Ground-state positivity for a compass model on a graph of five sites and six bonds

Each site has a spin ½ with Pauli matrices X, Y, Z, and a string is a product of these. Without a trial state, bound ⟨O⟩ from below in every ground state, for
  (a) H = X₁X₂ + Z₁Z₃ + Y₂Y₃ + Z₂Z₄ + X₃X₄ + Z₄Z₅
    O = −X₁X₂
  (b) H = 2Z₁Z₂ + 3Y₁Y₃ + 3X₂X₃ + Y₂Y₄ + Z₃Z₄ + 2X₄X₅
    O = −X₄X₅
  (c) H = 2X₁X₂ + 2Y₁Y₃ + 2Z₂Z₃ + Y₂Y₄ + X₃X₄ + 2Z₄Z₅
    O = −Y₁Y₃
  (d) H = 2X₁X₂ + 2Z₁Z₃ + X₂X₃ + 2Z₂Z₄ + 2Y₃Y₄ + X₄X₅
    O = −Z₁Z₃

Lower bounds are rounded down. Percentages come from the rounded numbers as printed.

(a) No operator A can lower a ground state's energy E₀, so ⟨A†[H, A]⟩ = ⟨A†(H − E₀)A⟩ ≥ 0. Write Re for the Hermitian part. Squares have nonnegative means in any state. Take
  A₁ = 5Z₁ + 2iY₁X₂
    [H, A₁] = −10iY₁X₂ − 4Z₁ + 4X₁X₂Z₃ + 4Y₁Z₂Y₃ − 4Y₁Y₂Z₄
    Re(A₁†[H, A₁]) = −40 − 58X₁X₂ − 8Z₁Z₃ − 8Y₂Y₃ − 8Z₂Z₄
  A₂ = 5 + 10X₁X₂ − 4iY₁X₂Z₃ + 4iX₁Z₂Y₃ − 4iX₁Y₂Z₄
    A₂†A₂ = 173 + 100X₁X₂ + 80Z₁Z₃ + 80Y₂Y₃ + 80Z₂Z₄ + 32Z₁Z₂Z₃Z₄
Let W = 10Re(A₁†[H, A₁]) + A₂†A₂, and compare it with O term by term:
operator | coefficient in W | in 480·O
X₁X₂ | 10·(−58) + 100 = −480 | −480
Z₁Z₃ | 10·(−8) + 80 = 0 | 0
Y₂Y₃ | 10·(−8) + 80 = 0 | 0
Z₂Z₄ | 10·(−8) + 80 = 0 | 0
Z₁Z₂Z₃Z₄ | 32 | 0
1 | 10·(−40) + 173 = −227 | 0
So 480·O = W + 227 − 32Z₁Z₂Z₃Z₄. As ⟨W⟩ ≥ 0 and no string's mean exceeds 1 in size, ⟨O⟩ ≥ (227 − 32)/480 = 13/32 ≥ 0.4062.

Numerically (uncertified) the least mean is 0.482, of which the bound proves 84%.

(b) Take
  A₁ = 6Y₅ − 5iX₄Z₅
    [H, A₁] = −10Y₂Z₄Z₅ + 10Z₃Y₄Z₅ + 24iX₄Z₅ − 20Y₅
    Re(A₁†[H, A₁]) = −240 − 50Y₂Y₄ − 50Z₃Z₄ − 244X₄X₅
  A₂ = 4 + 5X₄X₅ + 2iY₂Z₄X₅ − 2iZ₃Y₄X₅
    A₂†A₂ = 49 + 40X₄X₅ + 20Y₂Y₄ + 20Z₃Z₄
Let W = 2Re(A₁†[H, A₁]) + 5A₂†A₂:
operator | in W | in 288·O
X₄X₅ | 2·(−244) + 5·40 = −288 | −288
Y₂Y₄ | 2·(−50) + 5·20 = 0 | 0
Z₃Z₄ | 2·(−50) + 5·20 = 0 | 0
1 | 2·(−240) + 5·49 = −235 | 0
So 288·O = W + 235. As ⟨W⟩ ≥ 0, ⟨O⟩ ≥ 235/288 ≥ 0.8159.

Numerically the least mean is 0.875, of which the bound proves 93%.

(c) Take
  A₁ = 2X₁ + iZ₁Y₃
    [H, A₁] = 4Y₁X₂Y₃ − 8iZ₁Y₃ − 4X₁ + 4Z₁Z₂X₃ − 2Z₁Z₃X₄
    Re(A₁†[H, A₁]) = −16 − 4X₁X₂ − 20Y₁Y₃ − 4Z₂Z₃ − 2X₃X₄
  A₂ = 4 + 2Y₁Y₃ + 2X₁X₂ + 2Z₂Z₃ + X₃X₄
    A₂² = 29 + 16Y₁Y₃ + 16X₁X₂ + 16Z₂Z₃ + 8X₃X₄ + 4X₁X₂X₃X₄
Let W = 4Re(A₁†[H, A₁]) + A₂²:
operator | in W | in 64·O
Y₁Y₃ | 4·(−20) + 16 = −64 | −64
X₁X₂ | 4·(−4) + 16 = 0 | 0
Z₂Z₃ | 4·(−4) + 16 = 0 | 0
X₃X₄ | 4·(−2) + 8 = 0 | 0
X₁X₂X₃X₄ | 4 | 0
1 | 4·(−16) + 29 = −35 | 0
So 64·O = W + 35 − 4X₁X₂X₃X₄. Thus ⟨O⟩ ≥ (35 − 4)/64 = 31/64 ≥ 0.4843.

Numerically the least mean is 0.600, of which the bound proves 81%.

(d) Take
  A₁ = 5X₁ − 2iY₁Z₃
    [H, A₁] = 8Z₁X₂Z₃ + 20iY₁Z₃ − 8X₁ − 4Y₁X₂Y₃ + 8Y₁X₃Y₄
    Re(A₁†[H, A₁]) = −80 − 16X₁X₂ − 116Z₁Z₃ − 8X₂X₃ − 16Y₃Y₄
  A₂ = 10 + 4Z₁Z₃ + 5X₁X₂ + 2X₂X₃ + 4Y₃Y₄ − 5iY₁X₂Z₃ + 2iZ₁X₂Y₃ − 4iZ₁X₃Y₄
    A₂†A₂ = 206 + 90Z₁Z₃ + 60X₁X₂ + 56X₂X₃ + 112Y₃Y₄
Let W = 7Re(A₁†[H, A₁]) + A₂†A₂:
operator | in W | in 722·O
Z₁Z₃ | 7·(−116) + 90 = −722 | −722
X₁X₂ | 7·(−16) + 60 = −52 | 0
X₂X₃ | 7·(−8) + 56 = 0 | 0
Y₃Y₄ | 7·(−16) + 112 = 0 | 0
1 | 7·(−80) + 206 = −354 | 0
So 722·O = W + 354 + 52X₁X₂. Thus ⟨O⟩ ≥ (354 − 52)/722 = 151/361 ≥ 0.4182.

Numerically the least mean is 0.653, of which the bound proves 64%.